A two-dimensional electron and a repulsive charge in a magnetic field and a parabolic dot, with a flux line: moment bounds

In effective atomic units H = ½(p + A)² + 2r² + 1/r in the continuum plane, with A_φ = 1.5r + (1/3)/r and no spin. Enclose E, the lowest level that goes as e^(imφ) with m = −2 and vanishes at the origin.

Bounds are rounded outwards (lower ones down, upper ones up). Gaps and percentages come from the printed numbers.

The radial potential is (25/18)/r² + 1/r − 2.5 + 3.125r². Without the charge, the lowest radial function is g = r^(5/3) exp(−1.25r²), at 25/6. Write E = 25/6 − b. Then b < 0, and g as a trial gives b ≥ −1.14 > −2.5.

The true radial function ψ is positive, so μⱼ = ∫rʲgψ dr are moments of a positive measure. Testing the equation against rʲg gives (b + 2.5j)μⱼ₊₁ = −μⱼ + ½j(j + 10/3)μⱼ₋₁. From μ₀ = 1,
  μ₁ = −1/b
  μ₂ = (−μ₁ + (13/6)μ₀)/(b + 2.5) = (6 + 13b)/[3b(5 + 2b)]
  μ₃ = (−μ₂ + (16/3)μ₁)/(b + 5) = (−86 − 45b)/[3b(5 + 2b)(5 + b)]
  μ₄ = (−μ₃ + (19/2)μ₂)/(b + 7.5) = (742 + 1439b + 247b²)/[3b(5 + 2b)(5 + b)(15 + 2b)]
  μ₅ = (−μ₄ + (44/3)μ₃)/(b + 10) = (−58986 − 41585b − 4701b²)/[9b(5 + 2b)(5 + b)(15 + 2b)(10 + b)]
  μ₆ = (−μ₅ + (125/6)μ₄)/(b + 12.5) = (1045472 + 1974670b + 498027b² + 30875b³)/[9b(5 + 2b)(5 + b)(15 + 2b)(10 + b)(25 + 2b)]

So every Hankel determinant of the moments is positive. Each is cleared of positive factors here, and solved within the interval left so far.
  μ₀μ₂ − μ₁²: −15 + 13b² > 0, so b ≤ −1.0741.
  μ₁μ₃ − μ₂²: 1110 + 375b − 731b² − 169b³ > 0, so b ≥ −1.1276.
  3×3, from μ₀ to μ₄: −245250 + 379125b + 858450b² − 63150b³ − 477640b⁴ − 163498b⁵ − 14872b⁶ > 0, so b ≤ −1.1075.
  3×3, from μ₁ to μ₅: 1101361500 + 1494481500b + 30192375b² − 848646150b³ − 579401440b⁴ − 163563802b⁵ − 20667778b⁶ − 953160b⁷ > 0, so b ≥ −1.1093.

To illustrate, take b a little off the final result. At b = −1.12, μ₁ to μ₅ are 0.892857, 0.923050, 0.989395, 1.21937 and 1.49682, and the matrix from μ₁ has pivots 0.893, 0.0351 and −0.70. At b = −1.1, μ₁ to μ₄ are 0.909091, 0.898268, 1.01288 and 1.17511, and the matrix from μ₀ has pivots 1.00, 0.0718 and −0.17. So both are excluded.

Exact root isolation continues this, with abs(b) taken at the last upper bound:
last moment | degree in b | b ≥ | b ≤ | gap/abs(b) | seconds
μ₂ | 2 | −1.140 | −1.074 | 0.060 | 0.001
μ₃ | 3 | −1.128 | −1.074 | 0.049 | 0.002
μ₄ | 6 | −1.128 | −1.107 | 0.019 | 0.003
μ₅ | 7 | −1.1093 | −1.1075 | 0.0016 | 0.003
μ₆ | 12 | −1.10925 | −1.10858 | 6.0e-4 | 0.005
μ₇ | 14 | −1.108657 | −1.108582 | 6.8e-5 | 0.008
μ₈ | 20 | −1.108657 | −1.108627 | 2.7e-5 | 0.01
μ₉ | 22 | −1.1086319 | −1.1086279 | 3.6e-6 | 0.02
μ₁₀ | 30 | −1.1086319 | −1.1086303 | 1.4e-6 | 0.03
μ₁₁ | 33 | −1.10863058 | −1.10863034 | 2.2e-7 | 0.05
So 5.27529700 ≤ E ≤ 5.27529725. First-order theory gives b ≈ −√2.5·Γ(13/6)/Γ(8/3) ≈ −1.1374, which overstates the repulsion by 2.6%.